Raising a 2-RDM bound without knowing the answer: two lone pairs and two unpaired electrons of the triplet [CH2]O[S]

The triplet CH₂OS (SMILES [CH2]O[S]). Its heavy atoms lie in the xy plane. We keep 6 electrons in 7 localized ROHF/6-31G* orbitals of the triplet, and freeze the other 26. Filled in the mean field: 1 = s(S), 2 = p(S). Half filled: 3 = pz(S), 4 = p(C). Empty: 5 = outer p(S), 6 = outer hybrid(S), 7 = outer d(S). Outer orbitals lie beyond the valence shells.

H = Σ h_pq E_pq + ½ Σ (pq|rs)(E_pq E_rs − δ_qr E_ps), where E_pq = a_p†a_q + b_p†b_q, and a and b annihilate up and down electrons. Our bounds are for this finite model, defined by these rounded integrals, with h_pq = h_qp, (pq|rs) = (qp|rs) = (rs|pq) and all others zero. Repulsion integrals under 3 were replaced by their mean field. All energies are in millihartree.
h11 = −2840, h22 = −2337, h33 = −2285, h44 = −1345, h55 = −1376, h66 = −1487, h77 = −1626, h12 = 9, h14 = −5, h16 = 274, h24 = 1, h25 = 381, h26 = 6, h37 = 6, h45 = −27, h46 = −1, h56 = 9
(11|11) = 545, (11|22) = 478, (11|33) = 468, (11|44) = 194, (11|55) = 373, (11|66) = 431, (11|77) = 544, (22|22) = 478, (22|33) = 416, (22|44) = 202, (22|55) = 371, (22|66) = 387, (22|77) = 511, (33|33) = 458, (33|44) = 211, (33|55) = 332, (33|66) = 400, (33|77) = 498, (44|44) = 516, (44|55) = 185, (44|66) = 185, (44|77) = 206, (55|55) = 322, (55|66) = 321, (55|77) = 387, (66|66) = 379, (66|77) = 437, (77|77) = 619
(12|12) = 104, (13|13) = 100, (14|14) = 6, (15|15) = 29, (16|16) = 53, (17|17) = 58, (23|23) = 25, (25|25) = 65, (26|26) = 30, (27|27) = 82, (35|35) = 8, (36|36) = 45, (37|37) = 78, (56|56) = 30, (57|57) = 27, (67|67) = 15
(11|14) = −14, (11|16) = −87, (11|25) = −114, (11|26) = 4, (11|45) = 5, (22|16) = −45, (22|25) = −100, (22|45) = 6, (33|16) = −82, (33|25) = −85, (33|45) = 5, (44|12) = −9, (44|14) = 18, (44|16) = −7, (44|25) = −13, (44|26) = −11, (44|37) = −7, (44|45) = −10, (44|46) = 19, (44|56) = −10, (55|14) = −3, (55|16) = −29, (55|25) = −55, (55|45) = 5, (66|14) = −7, (66|16) = −62, (66|25) = −65, (66|45) = 5, (77|16) = −90, (77|24) = −3, (77|25) = −129, (77|45) = 6
(12|15) = −41, (12|16) = 3, (12|26) = 33, (12|37) = 77, (12|45) = −6, (12|56) = 34, (13|27) = 77, (13|36) = −49, (13|57) = −40, (15|37) = −33, (16|25) = 34, (17|23) = 37, (17|35) = −14, (17|67) = −20, (23|35) = −7, (23|67) = −10, (25|46) = −3, (26|37) = 14, (26|45) = −4, (26|56) = 18, (27|34) = 3, (27|36) = −32, (27|57) = −43, (35|67) = 8, (36|57) = 22, (37|45) = −4, (37|56) = 27, (45|56) = −3

We want a good lower bound on the energy E of the lowest triplet, and will compare with a trial state only at the end. The variational 2-RDM (two-electron reduced density matrix) lower bound, or bootstrap, is a semidefinite program. Its unknowns are the one- and two-body moments (expectation values), and it minimizes ⟨H⟩ under conditions that the true state meets. The moments that it finds, the minimizer, need not be those of any state. They can be taken real, and averaged over spin rotations and the changes of orbitals' signs that leave H unchanged. For an open shell, averaging over rotations makes the program smaller but the bound weaker. We start with the sum rules ⟨N⟩ = 6, ⟨E_pq N⟩ = 6⟨E_pq⟩ and ⟨S²⟩ = 2, and with ⟨O†O⟩ ≥ 0 for every O that removes two electrons (the P condition), adds two (Q) or moves one (G). At each step we try further conditions, going on to larger ones, up to a limit, if none gains much. We shortlist them by their results, and from that list keep the cheapest that gains at least two thirds as much as the best.

For orbital 1, say, α1 = a1†a1, β1 = b1†b1, α1′ = 1 − α1, n1 = E11, m1 = 2 − n1, q1 = n1 − 1, S1 is its spin, and s1 projects on single occupation. Numbers are computed in floating point unless they are called proved. Proved bounds are rounded outwards. Unproved energies and gains can be off by 1 in their last digit, as we round them so that they add up. Working uses the printed numbers, an expectation value given without working uses the unrounded moments, and a 0 may be a small number rounded.

Step 1. P, Q and G give −8651.683. We show a few of the moments, rounded, in units of 10⁻⁴.
moment | meaning | minimizer
m2 | holes in p(S) | 596
q3 | excess electrons in pz(S) | 418
m1 | holes in s(S) | 147
m2q3 | holes in p(S) times excess electrons in pz(S) | 426
m1n7 | holes in s(S) times electrons in outer d(S) | 222
m2n7 | holes in p(S) times electrons in outer d(S) | 213
S3·S4 | spin correlation of pz(S) and p(C) | 2392
S2·S4 | spin correlation of p(S) and p(C) | 147
S1·S2 | spin correlation of s(S) and p(S) | −59
E52² | a pair from p(S) to outer p(S) | −1176
E72² | a pair from p(S) to outer d(S) | −956
E61² | a pair from s(S) to outer hybrid(S) | −911

Erdahl's T1 condition is ⟨O†O + OO†⟩ ≥ 0 for any sum O of products of three annihilators. The three-body terms cancel. T2 is like T1, but for products of a creator followed by two annihilators. The negative eigenvalues of the whole T1 matrix, over spin orbitals, add up to −1529 in those units, with most weight on products of the orbitals 127 (13%), 167 (7%), 235 (6%) and 137 (5%). Those of T2 add up to −6187, led by 3†17 (4%), 7†17 (4%), 1†17 (3%) and 7†27 (3%).

To find the numbered tests, we scan thousands of simple inequalities at the minimizer, and pick a few that it breaks, favouring short ones with a large estimated gain.

(1) X = α1′ + α2′ − β1′ takes integer values, so X(X − 1) ≥ 0.
⟨½X(X − 1)⟩ = ⟨β1′ − α1′β1′ + α1′α2′ − β1′α2′⟩ = 74 − 60 + 21 − 60 = −25, which is impossible.

(2) The spin of p(C) can couple to p(S) only while that holds one electron, and S2·S4 is −¾ in a singlet and ¼ in a triplet. So S2·S4 ≤ ¼ s2.
⟨¼ s2 − S2·S4⟩ = ¼(464) − 147 = −31, which is impossible.

(3) While p(C) holds one electron, the other orbitals have spin ½ or 3/2, to make 1 in all. Then S4·S = ½(S² + S4² − (S − S4)²) is 1 or −½. So S4·S ≤ s4.
⟨S4·S⟩ = ⟨¾ s4 + S1·S4 + S2·S4 + S3·S4 + S4·S5 + S4·S6 + S4·S7⟩ = ¾(9996) + 31 + 147 + 2392 + 23 + 17 + 28 = 10135
⟨s4 − S4·S⟩ = 9996 − 10135 = −139, which is impossible.

Braces limit O to some orbitals. Three sets in braces give the orbitals for each of O's three factors. Doublet or quartet limits O to that spin. We can ask that a few orbitals have a positive reduced density matrix, with only the electron numbers and spins that the other orbitals can complete. Its higher moments are new unknowns, shared with any other condition on those orbitals.
A condition's cost is its number of Lagrange multipliers: one for an equation or inequality, and r(r + 1)/2 for each spin block with r rows, which makes 3724 for P, Q and G. Its least eigenvalue is that of its matrix at the current minimizer, in the moments' units, with a row for each distinct product of operators. Its gain is the rise in the bound when we add it and solve again. A density matrix has a row for each allowed state. Higher moments are chosen to make the least eigenvalue as large as possible, even where kept conditions share them.
To search for good orbitals for a type of condition, we estimate the gains of many choices, solve with up to three of the most promising, and list the best. Other candidates may just take the orbitals of a numbered test. In all we solve with 17 conditions, and list 9.
condition | cost | least eigenvalue | gain
(1) alone | 1 | – | 0.354
(3) alone | 1 | – | 1.412
density matrix of {2,4} | 15 | −15 | 0.158
density matrix of {1,2} | 15 | −6.6 | 0.582
(2) for every choice of orbitals | 42 | – | 1.030
T2 on {7}†{6,7}{1,2,3} | 99 | −17 | 0.635
doublet T2 on {1,2,7}†{4}{1,2,7} | 171 | −53 | 0.820
quartet T1 on {1,2,3,5,6,7} | 210 | −39 | 1.988
T1 on {1,3}{2,7}{5,6,7} | 308 | −36 | 2.105
We keep (3) alone, and the bound rises to −8650.271.

Step 2. From here on we mostly pick moments that have changed a lot, or that a test below depends on.
moment | meaning | last minimizer | minimizer
n7 | electrons in outer d(S) | 127 | 116
s3 | pz(S) singly occupied | 9560 | 9666
S2·S3 | spin correlation of p(S) and pz(S) | 37 | 59
S4·S6 | spin correlation of p(C) and outer hybrid(S) | 17 | −41
E52² | a pair from p(S) to outer p(S) | −1176 | −1257

The negative eigenvalues of T1 add up to −1473, led by 127 (11%), 235 (6%), 167 (6%) and 136 (5%). Those of T2 add up to −5719, led by 3†17 (4%), 7†17 (3%), 7†27 (3%) and 1†17 (3%).

(4) This tests the spins and occupations of p(S), pz(S) and outer p(S) with the T1 operators u = a2b3a5 and v = b2a3a5, writing (u,v) for ⟨u†v + vu†⟩.
(u,u) = ⟨α2β3α5 + α2′β3′α5′⟩ = ⟨α2′ − α2′β3 − α2′α5 + β3α5⟩ = 266 − 223 − 58 + 11 = −4, which is already impossible
(v,v) = ⟨β2α3α5 + β2′α3′α5′⟩ = ⟨β2′ − β2′α3 − β2′α5 + α3α5⟩ = 266 − 223 − 50 + 18 = 11
(u,v) = ⟨−a2†b3†b2a3⟩ = 40
For O = u − v, (O,O) = −4 + 11 − 2(40) = −73, which is impossible.

(5) X = α3 + β3 + α6 − 1 takes integer values, so X(X − 1) ≥ 0.
⟨½X(X − 1)⟩ = ⟨1 − α3 − β3 − α6 + α3β3 + α3α6 + β3α6⟩ = 10000 − 5164 − 5164 − 52 + 331 + 4 + 25 = −20, which is impossible.

(6) This tests the amplitude for moving two electrons from s(S) and p(S) to pz(S) and outer d(S) with the T2 operators u = b7†a2a7, v = b3†a1a7 and w = b1†a3a7.
(u,u) = ⟨α2α7β7′ + α2′α7′β7⟩ = ⟨α7 − α2′α7 + α2′β7 − α7β7⟩ = 58 − 58 + 42 − 55 = −13, which is already impossible
(v,v) = ⟨α1β3′α7 + α1′β3α7′⟩ = ⟨α7 + α1′β3 − α1′α7 − β3α7⟩ = 58 + 16 − 47 − 35 = −8, which is already impossible
(w,w) = ⟨β1′α3α7 + β1α3′α7′⟩ = ⟨1 − β1′ − α3 − α7 + β1′α3 + β1′α7 + α3α7⟩ = 10000 − 67 − 5164 − 58 + 16 + 53 + 25 = 4805
(u,v) = ⟨−a1†b7†b3a2⟩ = 13
(u,w) = ⟨−a3†b7†b1a2⟩ = 277
(v,w) = ⟨−a3†b3†b1a1⟩ = 0
For O = 20u − 9v − w, (O,O) = 400(−13) + 81(−8) + 4805 − 360(13) − 40(277) + 18(0) = −16803, which is impossible.

We solve with 19 conditions, and list 11.
condition | cost | least eigenvalue | gain
(5) alone | 1 | – | 0.197
(6) alone | 1 | – | 0.962
(6) with any coefficients | 6 | −35 | 1.014
T1 on {2,3,5} | 37 | −41 | 0.920
(4) for every choice of orbitals | 105 | – | 0.759
T1 on {1,3}{2,5}{2,5,7} | 157 | −42 | 1.575
quartet T1 on {1,2,3,5,6,7} | 210 | −29 | 0.846
doublet T2 on {1,6,7}†{2,3}{3,5} | 231 | −57 | 1.508
T1 on {1,3}{2,7}{5,6,7} | 308 | −40 | 1.799
density matrices of {1,2,3}, {1,2,7} and {1,6,7} | 312 | −3.4 | 3.004
T2 on {1,6,7}†{2,3}{2,3,5,7} | 786 | −58 | 1.934
We keep the density matrices of {1,2,3}, {1,2,7} and {1,6,7}, and the bound rises to −8647.267.

Step 3.
moment | meaning | last minimizer | minimizer
n7 | electrons in outer d(S) | 116 | 103
q3q4 | excess electrons in pz(S) times excess electrons in p(C) | 14 | 26
S1·S4 | spin correlation of s(S) and p(C) | 24 | 2
S2·S3 | spin correlation of p(S) and pz(S) | 59 | 24
E61 | an electron from s(S) to outer hybrid(S) | 20 | 51

The negative eigenvalues of T1 add up to −826, led by 136 (8%), 235 (7%), 245 (6%) and 125 (6%). Those of T2 add up to −3481, led by 1†13 (3%), 5†15 (2%), 2†15 (2%) and 1†12 (2%).

(7) This tests the amplitude for moving two electrons from s(S) and p(S) to pz(S) and outer d(S) with the T2 operators u = b7†a2a7 and v = b1†a3a7.
(u,u) = ⟨α2α7β7′ + α2′α7′β7⟩ = ⟨α7 − α2′α7 + α2′β7 − α7β7⟩ = 51 − 43 + 34 − 40 = 2
(v,v) = ⟨β1′α3α7 + β1α3′α7′⟩ = ⟨1 − β1′ − α3 − α7 + β1′α3 + β1′α7 + α3α7⟩ = 10000 − 63 − 5145 − 51 + 27 + 33 + 25 = 4826
(u,v) = ⟨−a3†b7†b1a2⟩ = 244
For O = 20u − v, (O,O) = 400(2) + 4826 − 40(244) = −4134, which is impossible.

(8) An orbital that is empty or doubly occupied acts as a spin ½ (Anderson's pseudospin), which adding a pair flips. W = ¼[(n3 − 1)(n4 − 1) − (E34² + E43²)] is a product of the pseudospins of pz(S) and p(C). It is ¼ or −¾ if neither is singly occupied, and otherwise 0. So W ≤ ¼(1 − s4).
⟨¼(1 − s4) − W⟩ = ⟨¼ − ¼ s4 − ¼ q3q4 + ½ E43²⟩ = 2500 − ¼(9995) − ¼(26) + ½(−4) = −7.25, which is impossible.

We solve with 19 conditions, and list 9.
condition | cost | least eigenvalue | gain
(7) alone | 1 | – | 0.233
density matrix of {3,4} | 15 | −3.6 | 0.059
(8) for every choice of orbitals | 42 | – | 0.013
quartet T1 on {1,2,3,5,6,7} | 210 | −11 | 0.298
T2 on {1,6,7}†{2,3}{3,5} | 276 | −18 | 0.502
T1 on {1,2,3,5,7} | 875 | −22 | 1.227
density matrix of {1,2,3,7} | 878 | −0.88 | 2.220
doublet T2 on {1,5,6,7}†{3,5}{2,3,7} | 990 | −21 | 0.784
T1 on {1,2,3}{5,6,7}{1,2,3,5} | 1023 | −21 | 1.460
We keep the density matrix of {1,2,3,7}, and the bound rises to −8645.047.

Step 4.
moment | meaning | last minimizer | minimizer
q3 | excess electrons in pz(S) | 290 | 53
q4 | excess electrons in p(C) | −3 | −4
s3 | pz(S) singly occupied | 9694 | 9914
m1q4 | holes in s(S) times excess electrons in p(C) | −15 | −32
E51E62 | electrons from s(S) to outer p(S) and from p(S) to outer hybrid(S) | 412 | 296

The negative eigenvalues of T1 add up to −521, led by 136 (11%), 125 (8%), 235 (8%) and 127 (5%). Those of T2 add up to −2174, led by 6†25 (3%), 7†25 (2%), 6†36 (2%) and 5†16 (2%).

(9) X = α1′ + α4 + β4 − 1 takes integer values, so X(X − 1) ≥ 0.
⟨½X(X − 1)⟩ = ⟨1 − α1′ − α4 − β4 + α1′α4 + α1′β4 + α4β4⟩ = 10000 − 57 − 4998 − 4998 + 16 + 25 + 2 = −10, which is impossible.

(10) W = ¼[(n1 − 1)(n4 − 1) − (E14² + E41²)] is a product of the pseudospins of s(S) and p(C). It is ¼ or −¾ if neither is singly occupied, and otherwise 0. So W ≤ ¼(1 − s4).
⟨¼(1 − s4) − W⟩ = ⟨¼ − ¼ q4 − ¼ s4 + ¼ m1q4 + ½ E41²⟩ = 2500 − ¼(−4) − ¼(9992) + ¼(−32) + ½(−2) = −6, which is impossible.

We solve with 24 conditions, and list 12. From a long list like this one we also drop some at random, but never the best of all.
condition | cost | least eigenvalue | gain
(9) alone | 1 | – | 0.138
density matrix of {1,4} | 15 | −4.7 | 0.207
(9) for every choice of orbitals | 42 | – | 0.146
(10) for every choice of orbitals | 42 | – | 0.041
T2 on {5,6}†{1,2}{5,6} | 172 | −11 | 0.246
density matrices of all pairs | 315 | −4.7 | 0.243
quartet T1 | 630 | −7.5 | 0.309
T1 on {1,2,3}{5,6,7}{1,2,3,5} | 1023 | −16 | 0.645
T1 on {1,2,3}{1,2,3,6}{1,5,6,7} | 1312 | −15 | 0.932
T1 on {1,3,6}{2,3,5}{1,2,6,7} | 1396 | −18 | 1.120
T1 on {1,2,3,5,6,7} | 2695 | −20 | 1.616
quartet T2 on {1,3,5,6,7}†{1,3,5,6,7}{2,3,5,6,7} | 2850 | −9.1 | 0.964
We keep T1 on {1,3,6}{2,3,5}{1,2,6,7}, and the bound rises to −8643.927.

Step 5.
moment | meaning | last minimizer | minimizer
q4 | excess electrons in p(C) | −4 | −1
s4 | p(C) singly occupied | 9992 | 9995
S4·S6 | spin correlation of p(C) and outer hybrid(S) | −18 | −33
S4·S7 | spin correlation of p(C) and outer d(S) | 6 | 16
E72² | a pair from p(S) to outer d(S) | −785 | −833

The negative eigenvalues of T1 add up to −283, led by 245 (7%), 247 (6%), 227 (5%) and 225 (5%). Those of T2 add up to −1325, led by 7†25 (3%), 5†45 (2%), 4†25 (2%) and 5†25 (2%).

(11) This tests the amplitude for moving an electron from s(S) to p(S) with the T2 operators u = b1†a4b4 and v = b2†a4b4.
(u,u) = ⟨β1′α4β4 + β1α4′β4′⟩ = ⟨1 − β1′ − α4 − β4 + β1′α4 + β1′β4 + α4β4⟩ = 10000 − 52 − 5000 − 5000 + 27 + 15 + 2 = −8, which is already impossible
(v,v) = ⟨β2′α4β4 + β2α4′β4′⟩ = ⟨1 − β2′ − α4 − β4 + β2′α4 + β2′β4 + α4β4⟩ = 10000 − 115 − 5000 − 5000 + 66 + 41 + 2 = −6, which is already impossible
(u,v) = ⟨b2†b1 − b2†b1α4 − b2†b1β4⟩ = 0 − 0 − 0 = 0
For O = 3u + v, (O,O) = 9(−8) + (−6) + 6(0) = −78, which is impossible.

T2′ extends T2 by letting each of its two squares add its own single annihilators, on any of the same orbitals, to O.
We solve with 10 conditions, and list 8.
condition | cost | least eigenvalue | gain
(11) with any coefficients | 3 | −7.8 | 0.128
doublet T2 on {1,2,5,7}†{4}{1,4,6,7} | 406 | −10 | 0.202
quartet T1 | 630 | −0.35 | 0.003
density matrices of {1,2,4,6} and {1,2,5,6} | 1756 | −0.63 | 0.815
all of T1 | 6958 | −21 | 0.706
T2 on {1,5,6,7}†{1,2,3,5}{1,3,6,7} | 7706 | −8.3 | 0.313
T2′ on {1,2,3,6,7} | 10455 | −15 | 0.465
T2′ on {1,2,5,6,7}†{1,2,4,5,7}{1,2,4,5,6,7} | 20428 | −26 | 0.582
The last addition has cut the gain of quartet T1 from 0.309 to 0.003. We keep the density matrices of {1,2,4,6} and {1,2,5,6}, and the bound rises to −8643.112.

We stop here, as the conditions' gains have become small next to their total so far.

How much is still missing? The bound has risen by 8.571, while the sum of T2's negative eigenvalues, in units of 10⁻⁴, has gone from −6187 to −861. But that sum can't see what T2 itself misses, so a small one doesn't mean a small gap. To know, we need an upper bound.
A configuration lists the number of electrons in each orbital. The upper bound comes from a trial state, here the lowest triplet eigenvector, at −8640.391. Its main configurations, with their weights rounded down, are 2211000 98.5%, 1121001 0.37%, 1211010 0.23%, 2011200 0.21%, 2011002 0.13%, 1111110 0.12%. So the gap was 11.292 and is now 2.721, with 76% of it closed.

These five additions cost 4343. Leaving out each addition in turn would lose 0.407, 0.056, 0.939, 0.559 and 0.815. For comparison, P, Q and G would leave 5.437 with all of T1 at a cost of 6958, or 0.233 with all of T2′ at a cost of 74781.

For the member of the multiplet with Sz = S, which S₊ annihilates, instead of the average over rotations, P, Q and G alone would cost 10675 and leave an energy gap of 4.462.

For the conditions that we kept, the Lagrange multipliers write H as a constant plus terms with nonnegative expectation values (a sum-of-squares certificate, too long to print). Rounding them and the trial state, checking in exact arithmetic and rounding the result outwards proves −8643.113 ≤ E ≤ −8640.391.
Evaluating the certificate in the trial state shows where the remaining gap is, rounded so as to add up: 0.319 in P, 0.073 in Q, 0.959 in G, 0.147 in the density matrices of {1,2,3}, {1,2,7} and {1,6,7}, 0.536 in the density matrix of {1,2,3,7}, 0.510 in T1 on {1,3,6}{2,3,5}{1,2,6,7} and 0.177 in the density matrices of {1,2,4,6} and {1,2,5,6}. The other condition has under 0.001.